Is Seidl's plan optimal for three particles with a Lorentzian repulsion?

On a continuous line, the unit cells from x = 0 to 7 have constant densities ρ = A 0.1, B 0.3, C 0.7, D 0.85, E 0.65, F 0.3, G 0.1. Pairs at distance d repel with w = 12.25/(d² + 12.25). V is the least mean repulsion of any plan, a joint distribution of the 3 positions with density ρ.

Bounds on V are rounded outwards (lower ones down, upper ones up), and percentages come from the printed numbers. Numbers after “at least” are rounded down, and those after “within” up, as is the constant κ.

With ∫xρ = 10.45 and ∫x²ρ = 42.20, the mean d² of a pair is at most (42.20 − 109.2/3) = 5.80, which would need a fixed centre of mass. As w is falling and convex in d², V ≥ 2.036.

The running totals of ρ are 0.1, 0.4, 1.1, 1.95, 2.6, 2.9, 3. Seidl's plan puts particles where they reach t, t + 1 and t + 2, for t uniform in (0, 1), moving linearly through
t | positions | repulsion, at the unrounded positions
0 | 0, 2.86, 4.08 | 1.916
0.1 | 1, 3, 4.23 | 2.184
0.4 | 2, 3.35, 4.69 | 2.371
0.6 | 2.29, 3.59, 5 | 2.363
0.9 | 2.71, 3.94, 6 | 2.165
0.95 | 2.79, 4, 6.5 | 2.025
1 | 2.86, 4.08, 7 | 1.897
Integrating over t gives V ≤ 2.242995. The plan would be optimal if w were convex in d, but w is concave below d ≈ 2.02. The tangent at d = 3.5 stays under w down to 0, and using it on that stretch makes w convex and gives V ≥ 2.124381. The two differ because neighbours come within 1.22.

A plan on cell centres becomes a continuous one, with the same distances, when all particles slide together across their cells. This one gives V ≤ 2.246:
probability | cells | d | repulsion, rounded
0.1 | ADE | 3, 4, 1 | 0.576 + 0.434 + 0.925 = 1.935
0.25 | BDE | 2, 3, 1 | 0.754 + 0.576 + 0.925 = 2.255
0.05 | BEE | 3, 3, 0 | 0.576 + 0.576 + 1.000 = 2.152
0.1 | CCF | 0, 3, 3 | 1.000 + 0.576 + 0.576 = 2.152
0.2 | CDE | 1, 2, 1 | 0.925 + 0.754 + 0.925 = 2.604
0.2 | CDF | 1, 3, 2 | 0.925 + 0.576 + 0.754 = 2.255
0.1 | CDG | 1, 4, 3 | 0.925 + 0.434 + 0.576 = 1.935

For a lower bound, take any plan and round each coordinate up or down at random, independently and without bias, to a mesh of spacing h. That adds a variance of h²/6 on average, so if w″ ≤ κ the repulsion rises by at most κh²/6 for each pair, or κh²/2 in all. Here w″ peaks at d² = 12.25, and κ = 0.0409 suffices. Whatever the plan, each cell's weight goes equally to its ends, giving node occupations m. So for any potential u on the nodes, the rounded plan costs at least the mesh bound, Σmu + min(repulsion − Σu), minimized over all their configurations. For h = 1, with an optimal u rounded:
x = 0, 1, 2, 3, 4, 5, 6, 7: m = 0.05, 0.2, 0.5, 0.775, 0.75, 0.475, 0.2, 0.05; u = 0, 0.286, 0.64, 0.893, 0.893, 0.64, 0.286, 0
Rounded down, Σmu is 2.1002 and the minimum is 0.0809, with particles at 1, 4 and 4.

Finer meshes, with upper bounds from sliding plans across cells of side h (the best of which stands for V in gap/V), give
h | nodes | mesh bound | κh²/2, rounded up | V ≥ | V ≤ | gap/V | time
1 | 8 | 2.181 | 0.021 | 2.160 | 2.246 | 3.9% | 0.01 s
1/2 | 15 | 2.2039 | 0.0052 | 2.1987 | 2.2189 | 0.91% | <0.01 s
1/4 | 29 | 2.2089 | 0.0013 | 2.2076 | 2.2128 | 0.24% | 0.02 s
1/8 | 57 | 2.21035 | 0.00032 | 2.21003 | 2.21131 | 0.058% | 0.06 s
1/16 | 113 | 2.21072 | 0.00008 | 2.21064 | 2.21096 | 0.014% | 0.2 s
1/32 | 225 | 2.210812 | 0.000020 | 2.210792 | 2.210872 | 0.0036% | 1 s

In the finest mesh plan, particles can coincide, and the centre of mass has variance 0.12, against 0.32 in Seidl's. A particle's mean distance to its nearest neighbour, by its cell, is (uncertified)
cell | A | B | C | D | E | F | G
Seidl's plan | 2.43 | 1.68 | 1.27 | 1.28 | 1.30 | 1.74 | 2.50
mesh plan | 3.36 | 2.31 | 0.71 | 0.78 | 0.78 | 2.40 | 3.35

The best of these bounds are 2.210792 ≤ V ≤ 2.210872, so Seidl's plan is too high by at least 1.4%. Changing the range in w = s/(d² + s), and taking the better of the mesh h = 1/16 and the bounds from Seidl's plan:
s | V ≥ | V ≤ | Seidl's plan | which is
1 | 0.7346 | 0.7347 | 0.7347 | optimal, as the tangent at d = 1 leaves w unchanged at all its distances
4 | 1.57842 | 1.57893 | 1.57915 | too high by at least 0.013%
30.25 | 2.5811 | 2.5814 | 2.6137 | too high by at least 1.2%
110.25 | 2.85950 | 2.85958 | 2.87675 | too high by at least 0.60%